Entropy of a five-state model with exclusions on the square lattice

Each site of the infinite square lattice is in one of the states a, b, c, d, e. Nearest neighbours may not form the pairs ae, bd, cd, ce, dd or ee, in either order. All allowed configurations have weight 1. Bound κ = lim Z^(1/N), where Z sums these weights on a rectangle of N sites with free boundaries. The entropy per site is ln κ.

Bounds are rounded outwards (lower ones down, upper ones up). Gaps and percentages come from the printed numbers.

Let λₙ and μₙ be the growth factors of Z per row on an open strip and on a cylinder, with rows of n sites. Building Z column by column instead uses a matrix S that is symmetric, because the weights are mirror symmetric. Rayleigh's principle for S, with half of a strip as trial vector, gives κ^(n−m) ≥ λₙ/λₘ for odd m < n, and tr Sⁿ gives κⁿ ≤ μₙ for even n (Calkin–Wilf).

Each growth factor is the top eigenvalue of a transfer matrix T. Rows equivalent under spatial symmetry or exchanging a with b and d with e form one class, as do those joined by a slash, which continue alike. Entry (i, j) sums the weights of all rows of class j that can follow one of class i. Rows that are forbidden, or that nothing can follow, are left out.

Strip of 1, on a, c, d: T = [2 1 1; 2 1 0; 1 0 1] has the characteristic factor x² − 3x − 1, so λ₁ = (3 + √13)/2 ≈ 3.3028.
Strip of 2, on aa, ab, ac, ad, cc, de: T = [2 2 4 2 1 0; 2 2 4 2 1 1; 2 2 4 1 1 0; 1 1 1 2 0 1; 2 2 4 0 1 0; 0 1 0 2 0 1] maps (19, 19, 18, 8, 17, 4) to (181, 185, 173, 76, 165, 39), so 76/8 ≤ λ₂ ≤ 39/4. Numerically, λ₂ ≈ 9.6218. Closing it changes nothing, so μ₂ = λ₂.
Strip of 3, on aaa, aab, aac, aad, aba, abc, abe, aca, acb, acc, ada, ade, cac, cad, ccc, dad, ded: T = [2 4 4 2 2 4 2 2 2 4 1 0 2 2 1 1 0; 2 4 4 2 2 4 2 2 2 4 1 1 2 2 1 0 0; 2 4 4 1 2 4 1 2 2 4 1 0 2 1 1 0 0; 1 2 1 2 1 1 1 1 1 1 1 1 0 1 0 0 0; 2 4 4 2 2 4 2 2 2 4 1 2 2 2 1 1 1; 2 4 4 1 2 4 1 2 2 4 1 1 2 1 1 0 0; 1 2 1 1 1 1 2 1 1 1 1 2 0 1 0 1 1; 2 4 4 2 2 4 2 2 2 4 0 0 2 2 1 1 0; 2 4 4 2 2 4 2 2 2 4 0 0 2 2 1 0 0; 2 4 4 1 2 4 1 2 2 4 0 0 2 1 1 0 0; 1 2 2 2 1 2 2 0 0 0 1 2 1 2 0 1 1; 0 1 0 1 1 1 2 0 0 0 1 2 0 1 0 1 1; 2 4 4 0 2 4 0 2 2 4 1 0 2 0 1 0 0; 1 2 1 1 1 1 1 1 1 1 1 1 0 1 0 0 0; 2 4 4 0 2 4 0 2 2 4 0 0 2 0 1 0 0; 1 0 0 0 1 0 2 1 0 0 1 2 0 0 0 1 1; 0 0 0 0 1 0 2 0 0 0 1 2 0 0 0 1 1] maps (41, 41, 39, 16, 42, 40, 16, 41, 40, 39, 17, 8, 38, 15, 37, 7, 4) to (1195, 1196, 1141, 452, 1215, 1149, 471, 1178, 1171, 1124, 499, 230, 1094, 436, 1077, 200, 118), so 452/16 ≤ λ₃ ≤ 118/4. Numerically, λ₃ ≈ 28.991.
Cylinder of 3, on aaa/aab, aac/abc, aad, acc, ccc: T = [8 12 3 6 1; 8 12 2 6 1; 4 4 3 1 0; 8 12 1 6 1; 8 12 0 6 1] has the characteristic factor x³ − 30x² + 60x + 81, so μ₃ ≈ 27.731.

Each eigenvalue lies between a Rayleigh quotient and the largest ratio (Tv)ᵢ/vᵢ of a positive vector (Collatz–Wielandt), and what follows uses those enclosures unrounded, or the exact values. The table takes the best m, and gives the least gap so far in ln κ over the entropy, Δ ≈ 1.11 per site. The time at n = 5 includes finding μ₅.
n | m | κ ≥ | κ ≤ | gap/Δ | time
2 | 1 | 2.9132 | 3.1020 | 5.7% | <0.01 s
3 | 1 | 2.9627 | – | 4.1% | <0.01 s
4 | 3 | 3.0260 | 3.0296 | 0.11% | 0.02 s
5 | 3 | 3.0271 | – | 0.074% | 0.06 s
6 | 5 | 3.028653 | 3.028738 | 0.0025% | 0.3 s
7 | 5 | 3.028681 | – | 0.0017% | 0.4 s
8 | 7 | 3.0287191 | 3.0287214 | 6.8×10⁻⁵% | 17 s

Parity matters here: μ₃^(1/3) = 3.0268 is below κ. In ln κ, the row n = 4 lies 0.081% of Δ below the best lower bound and 0.026% above the best upper one, whereas the naive λ₄^(1/4) = 3.060 lies 0.93% above the upper.

Altogether 1.10813979 ≤ ln κ ≤ 1.10814056. Averaging each interaction independently, like Pauling, gives κ ≈ 5 × (3/5)² = 1.8000, whose logarithm lies 47% of Δ below the lower bound.